Kambe's coupling scheme for a Heisenberg magnet on a tetrahedron

Site i has spin sᵢ and spin vector Sᵢ (ħ = 1). Find the lowest eigenvalue E₀, and the fields h at which the magnetization jumps when −hΣᵢ Sᵢᶻ is added, for
  (a) H = 3S₁·S₂ + 3S₁·S₃ + 2S₁·S₄ + S₂·S₃ + 2S₂·S₄ + 2S₃·S₄, with all spins 1/2
  (b) H = −2S₁·S₂ − 2S₁·S₃ + 2S₁·S₄ + 3S₂·S₃ + 2S₂·S₄ + 2S₃·S₄, with all spins 2
  (c) H = 6S₁·S₂ + 6S₁·S₃ + S₁·S₄ + 5S₂·S₃ + S₂·S₄ + S₃·S₄, with all spins 1/2
  (d) H = 5S₁·S₂ + 5S₁·S₃ + S₁·S₄ + 2S₂·S₃ + S₂·S₄ + S₃·S₄, with all spins 1/2

(a) Let A = S₂ + S₃, B = S₁ + A, S = B + S₄. Then
  H = S₂·S₃ + 3S₁·A + 2B·S₄ = −A² + (1/2)B² + S² − 21/8.
These squares commute, a group of spin p has the square p(p + 1), and only the triangle rule ties their spins. For each spin of each group, keep the least sum of the terms within it, with the spins of its two parts that reach it:
  For A, spin 0 gives 0; 1 gives −2
  For B, spin 1/2 from (1/2, 1) gives −2 + 3/8 = −13/8; 3/2 from (1/2, 1) gives −2 + 15/8 = −1/8
  For S, spin 0 from (1/2, 1/2) gives −13/8; 1 from (1/2, 1/2) gives −13/8 + 2 = 3/8; 2 from (3/2, 1/2) gives −1/8 + 6 = 47/8

So E₀ = −13/8 − 21/8 = −17/4, at total spin 0. Every square is at its own optimum. The slopes of the lower convex hull of the last line are the fields: the magnetization jumps to 1 at h = 2 and to 2 at h = 11/2.

(b) With the same groups,
  H = 3S₂·S₃ − 2S₁·A + 2B·S₄ = (5/2)A² − 2B² + S² − 18.
The least partial sums are
  For A, spin 0 gives 0; 1 gives 5; 2 gives 15; 3 gives 30; 4 gives 50
  For B, spin 0 from (2, 2) gives 15; 1 from (2, 1) gives 5 − 4 = 1; 2 from (2, 0) gives −12; 3 from (2, 1) gives 5 − 24 = −19; 4 from (2, 2) gives 15 − 40 = −25; 5 from (2, 3) gives 30 − 60 = −30; 6 from (2, 4) gives 50 − 84 = −34
  For S, spin 0 from (2, 2) gives −12; 1 from (3, 2) gives −19 + 2 = −17; 2 from (4, 2) gives −25 + 6 = −19; 3 from (5, 2) gives −30 + 12 = −18; 4 from (6, 2) gives −34 + 20 = −14; 5 from (6, 2) gives −34 + 30 = −4; 6 from (6, 2) gives −34 + 42 = 8; 7 from (6, 2) gives −34 + 56 = 22; 8 from (6, 2) gives −34 + 72 = 38

So E₀ = −19 − 18 = −37, at total spin 2. Minimizing each square separately would give −102, 176% too low. The magnetization jumps to 3 at h = 1, to 4 at h = 4, to 5 at h = 10, to 6 at h = 12, to 7 at h = 14 and to 8 at h = 16.

(c) With the same groups,
  H = 5S₂·S₃ + 6S₁·A + B·S₄ = −(1/2)A² + (5/2)B² + (1/2)S² − 51/8.
The least partial sums are
  For A, spin 0 gives 0; 1 gives −1
  For B, spin 1/2 from (1/2, 1) gives −1 + 15/8 = 7/8; 3/2 from (1/2, 1) gives −1 + 75/8 = 67/8
  For S, spin 0 from (1/2, 1/2) gives 7/8; 1 from (1/2, 1/2) gives 7/8 + 1 = 15/8; 2 from (3/2, 1/2) gives 67/8 + 3 = 91/8

So E₀ = 7/8 − 51/8 = −11/2, at total spin 0. Every square is at its own optimum. The magnetization jumps to 1 at h = 1 and to 2 at h = 19/2.

(d) With the same groups,
  H = 2S₂·S₃ + 5S₁·A + B·S₄ = −(3/2)A² + 2B² + (1/2)S² − 15/4.
The least partial sums are
  For A, spin 0 gives 0; 1 gives −3
  For B, spin 1/2 from (1/2, 1) gives −3 + 3/2 = −3/2; 3/2 from (1/2, 1) gives −3 + 15/2 = 9/2
  For S, spin 0 from (1/2, 1/2) gives −3/2; 1 from (1/2, 1/2) gives −3/2 + 1 = −1/2; 2 from (3/2, 1/2) gives 9/2 + 3 = 15/2

So E₀ = −3/2 − 15/4 = −21/4, at total spin 0. Every square is at its own optimum. The magnetization jumps to 1 at h = 1 and to 2 at h = 8.